Ground-state bootstrap of three coupled Kerr oscillators with two-photon driving

Bosonic modes a, b and c have, with no cut-off on the number of quanta,
  H = a†²a² + 2a†a − 0.25(a†² + a²) + 2b†²b² + b†b + c†²c² − c†c + 2(a†b† + ab) + 2(b†c + c†b) + 2(a†c + c†a).
Bound its lowest eigenvalue E₀ on both sides.

Bounds, including derived ones, are rounded outwards (lower ones down, upper ones up). Widths and growth factors come from the printed numbers.

Means are taken in a ground state, averaged over (a, b, c) → (−a, −b, −c) and complex conjugation, so they are real. The equations of motion are
  [a, H] = 2a†a² − 0.5a† + 2a + 2b† + 2c
  [b, H] = 4b†b² + 2a† + b + 2c
  [c, H] = 2c†c² + 2a + 2b − c
Stationarity, ⟨[O, H]⟩ = 0, gives
  O = a²: 4⟨a†a³⟩ + 6⟨a²⟩ − ⟨a†a⟩ + 4⟨b†a⟩ + 4⟨ac⟩ − 0.5 = 0
  O = a†b: −2⟨a†b†a²⟩ + 4⟨b†²ab⟩ + 2⟨a²⟩ + 0.5⟨ab⟩ − ⟨b†a⟩ + 2⟨c†a⟩ − 2⟨b²⟩ − 2⟨c†b⟩ = 0
  O = ab: 2⟨a†a²b⟩ + 4⟨b†ab²⟩ + 2⟨a†a⟩ + 3⟨ab⟩ − 0.5⟨b†a⟩ + 2⟨ac⟩ + 2⟨b†b⟩ + 2⟨bc⟩ + 2 = 0
  O = b²: 8⟨b†b³⟩ + 4⟨b†a⟩ + 6⟨b²⟩ + 4⟨bc⟩ = 0
  O = c²: 4⟨c†c³⟩ + 4⟨ac⟩ + 4⟨bc⟩ = 0
No operator lowers the ground energy, so ⟨O†[H, O]⟩ ≥ 0:
  O = a: −2⟨a†²a²⟩ + 0.5⟨a²⟩ − 2⟨a†a⟩ − 2⟨ab⟩ − 2⟨c†a⟩ ≥ 0
  O = a†: 2⟨a†²a²⟩ − 0.5⟨a²⟩ + 6⟨a†a⟩ + 2⟨ab⟩ + 2⟨c†a⟩ + 2 ≥ 0
  O = b: −4⟨b†²b²⟩ − 2⟨ab⟩ − ⟨b†b⟩ − 2⟨c†b⟩ ≥ 0
  O = b†: 4⟨b†²b²⟩ + 2⟨ab⟩ + 9⟨b†b⟩ + 2⟨c†b⟩ + 1 ≥ 0
  O = a†a: ⟨a²⟩ − 2⟨ab⟩ − 2⟨c†a⟩ ≥ 0
  O = a†b: 2⟨a†²b†a²b⟩ − 4⟨a†b†²ab²⟩ − 2⟨a†a²b⟩ − 0.5⟨b†a²b⟩ + 5⟨a†b†ab⟩ − 2⟨a†c†ab⟩ + 2⟨b†ab²⟩ + 2⟨b†c†ab⟩ − 4⟨b†²b²⟩ − 4⟨ab⟩ + ⟨b†b⟩ − 2⟨c†b⟩ ≥ 0

By themselves, squares O†O with O above degree 2 add nothing, since their leading terms can't cancel. They count in the rows that impose both ⟨O†O⟩ ≥ 0 and ⟨O†[H, O]⟩ ≥ 0. The table has the least and greatest ⟨H⟩ that the constraints allow, for all O up to a degree, from exactly checked semidefinite duals. The width between them is relative to 2.01, the best upper bound's gain over the best coherent state, whose energy is about −6.830.

constraints | free moments | lower | upper | width | seconds
squares only | 78 | −9.04 | none | — | 0.1
both, degree 2 | 144 | −9.03 | −2.79 | 3.1 | 0.6
both, degree 3 | 502 | −8.861 | −8.33 | 0.26 | 68

A trial state with 18 oscillator states a mode gives E₀ ≤ −8.840. With constraints left out at degree 3, each bound's distance from the opposite end of the best interval, [−8.861, −8.840], grows by the factor in brackets:

restriction | lower | upper
O above degree 2 only annihilates | −8.98 (×6.7) | −3.33 (×10)
O above degree 2 has at most one creation operator | −8.891 (×2.4) | −5.35 (×6.6)
no O above degree 2 mixes modes | −8.98 (×6.7) | −3.94 (×9.3)
⟨O†[H, O]⟩ ≥ 0 only to degree 2, stationarity kept | −8.865 (×1.2) | −5.97 (×5.4)
⟨O†O⟩ only to degree 2 | −8.95 (×5.2) | −7.18 (×3.2)

With ⟨H⟩ at most the trial state's energy, the constraints bound other means, beside uncertified values.

mean of | certified at degree 3 | an optimum with squares only
a†a | [1.234, 1.275] | 1.25
b†b | [1.167, 1.195] | 1.18
c†c | [2.227, 2.274] | 2.26
a†²a² | [1.060, 1.111] | 1.06
a†² + a² | [−1.717, −1.670] | −1.67
a†b + b†a | [2.013, 2.072] | 2.04
a†b† + ab | [−2.524, −2.462] | −2.50
a†b†ab | [1.652, 1.720] | 1.70

The best coherent state, rounded to a = −i, b = −i and c = 1.4i, gives E₀ ≤ −6.818. The ratio ⟨a†²a²⟩/⟨a†a⟩² is in [0.652, 0.730], so the number distribution is narrower than Poisson's. The covariance of a†a and b†b is positive, in [0.12, 0.28].